The 4pσ level of AlH¹³⁺ at R = 0.6 bohr

An electron in ℝ³ has H = −½Δ − 13/r_A − 1/r_B in atomic units, with A and B fixed 0.6 apart. In ξ = (r_A+r_B)/0.6 and η = (r_B−r_A)/0.6, 4pσ has axial angular momentum m = 0, 2 nodes in ξ and one node in η. We enclose the 4pσ eigenvalue E.

Bounds are rounded outwards (lower ones down, upper ones up). Gaps and percentages come from the printed numbers, unless stated otherwise.

At R = 0 the level is the 4p state of charge 14, at −49/8. 3sσ and 4pσ never cross, so at large R they end at −169/18 (n = 3 on A) and −169/32 (n = 4 on A), 4pσ with parabolic numbers n₁ = 2, n₂ = 1.

With E = −(50/9)p², 2r_Ar_B(H−E) splits into
X = −∂(ξ²−1)∂ + p²(ξ²−1) − 8.4ξ on ξ > 1 and Y = −∂(1−η²)∂ + p²(1−η²) − 7.2η on |η| < 1.
Let α be X's third eigenvalue, and β Y's second. Both grow with p, and they cancel at the p of 4pσ. So any p and λ with α ≥ λ ≥ −β prove E ≥ −(50/9)p², and the reverse inequalities prove the reverse.

For a lower bound take p = 1.045 and λ = −3.1, and put ν = 8.4/2p = 840/209 and x = 2.09(ξ−1). Expand in Laguerre functions, f = e^(−x/2) Σ cₖLₖ(x). X is the diagonal 4.18(k+1/2) − ν(ν−1) − 8.4, plus D†D with D = x d/dx + x/2 − 631/209. D†D is a sum of squares that link neighbouring k. Dropping the squares that reach k ≥ 4 can only lower X + 3.1. It leaves a diagonal tail ≥ 1.37 and this form, exact in the proof and rounded here:
−15.34c₀² − 11.16c₁² − 6.984c₂² − 2.804c₃² + (3.019c₀ + c₁)² + (2.019c₁ + 2c₂)² + (1.019c₂ + 3c₃)².
Gaussian elimination, here and below on the exact form, gives the pivots −6.23 (c₀), −4.62 (c₁), 1.58 (c₂), 0.283 (c₃). Each negative one counts an eigenvalue under λ, and with 2 negative pivots, α ≥ −3.1.

On series Σ (2l+1)uₗPₗ(η) of Legendre polynomials, Y − 3.1 has the form Σ [(2l+1)(l²+l−10.3)uₗ² + 7.2(l+1)(uₗ−uₗ₊₁)² + 1.092025(l+1)(l+2)(uₗ−uₗ₊₂)²/(2l+3)]. Dropping the squares that reach l ≥ 5 leaves a tail ≥ 19.7 and this symmetric 5×5 band matrix:
l | diagonal | to l+1 | to l+2 | pivot
0 | −2.372 | −7.2 | −0.7280 | −2.37
1 | −1.990 | −14.4 | −1.310 | 19.9
2 | 17.10 | −21.6 | −1.872 | 9.84
3 | 63.61 | −28.8 | – | 12.5
4 | 118.0 | – | – | 30.4
With one negative pivot, β ≥ 3.1 and E ≥ −(50/9)(1.045)² ≥ −6.07.

For an upper bound keep every square, but set the coefficients with k ≥ 4 or l ≥ 5 to zero, which can only raise α and β. At p = 1.035, λ = −3.2 and ν = 280/69, X + 3.2 gives
−15.54c₀² − 11.40c₁² − 7.259c₂² − 3.119c₃² + (3.058c₀ + c₁)² + (2.058c₁ + 2c₂)² + (1.058c₂ + 3c₃)² + (0.05797c₃)²,
with pivots −6.19 (c₀), −4.65 (c₁), 1.50 (c₂), −0.826 (c₃), so α < −3.2. Y − 3.2 gives Σ [(2l+1)(l²+l−10.4)uₗ² + 7.2(l+1)(uₗ−uₗ₊₁)² + 1.071225(l+1)(l+2)(uₗ−uₗ₊₂)²/(2l+3)]:
l | diagonal | to l+1 | to l+2 | pivot
0 | −2.486 | −7.2 | −0.7142 | −2.49
1 | −2.315 | −14.4 | −1.285 | 18.5
2 | 16.55 | −21.6 | −1.836 | 8.55
3 | 65.27 | −28.8 | – | 6.23
4 | 156.0 | – | – | −26.0
With 2 negative pivots, β < 3.2 and E < −5.95.

Keeping N Laguerre and L Legendre terms, and tuning p, gives these bounds on E. The spreads are the distances between the two bounds on α, and on β, at the true p.
N | L | α spread | β spread | lower | upper | gap/(−E) | time
0 | 0 | – | – | −16.4 | none | – | 5 ms
4 | 3 | 0.0002 | 2 | −6.78 | −5.68 | 18% | 7 ms
4 | 5 | 0.0002 | 0.06 | −6.030 | −6.001 | 0.48% | 7 ms
4 | 7 | 0.0002 | 6×10⁻⁵ | −6.00312 | −6.00299 | 0.0022% | 7 ms
5 | 9 | 9×10⁻⁶ | 1×10⁻⁸ | −6.0030836 | −6.0030791 | 7.5×10⁻⁵% | 7 ms
6 | 9 | 9×10⁻⁷ | 1×10⁻⁸ | −6.00308272 | −6.00308229 | 7.2×10⁻⁶% | 8 ms
The first row, with no squares, solves 10p + 4.2/p − 17.64/p² = 13.6. With long cuts but one whole group of squares omitted, the bound is −11.2 without 7.2(1−η) (87% too low), −8.84 without D†D (47% too low) and −6.41 without p²(1−η²) (6.8% too low).

Uncertified, the eigenfunctions of X and Y for 4pσ have ⟨ξ⟩ = 2.756, ⟨ξ²⟩ = 11.86, ⟨η⟩ = 0.171 and ⟨η²⟩ = 0.288. So ⟨1/r_A⟩ = (10/3)(2.756 + 0.171)/(11.86 − 0.288) = 0.843, ⟨1/r_B⟩ = (10/3)(2.756 − 0.171)/(11.86 − 0.288) = 0.745. Their unrounded values give ⟨−½Δ⟩ = 5.70 and, by the virial theorem, dE/dR = 0.50.

Going through the united atom's n = 4 shell, cuts that reach a gap of 0.01% before rounding give:
level | ξ, η nodes | p | N | L | E
4sσ | 3, 0 | 1.0 | 6 | 6 | [−5.7973, −5.7971]
4pσ | 2, 1 | 1.0 | 4 | 7 | [−6.0032, −6.0029]
4pπ | 2, 0 | 1.0 | 5 | 6 | [−5.8773, −5.8768]
4dσ | 1, 2 | 1.1 | 4 | 7 | [−6.3734, −6.3730]
4dπ | 1, 1 | 1.0 | 4 | 6 | [−6.0955, −6.0948]
4dδ | 1, 0 | 1.0 | 3 | 5 | [−5.9657, −5.9654]
4fσ | 0, 3 | 1.1 | 4 | 8 | [−6.2349, −6.2348]
4fπ | 0, 2 | 1.1 | 4 | 7 | [−6.1850, −6.1848]
4fδ | 0, 1 | 1.0 | 3 | 6 | [−6.1072, −6.1071]
4fφ | 0, 0 | 1.0 | 3 | 5 | [−6.0324, −6.0321]
This proves 4dσ < 4fσ < 4fπ < 4fδ < 4dπ < 4fφ < 4pσ < 4dδ < 4pπ < 4sσ.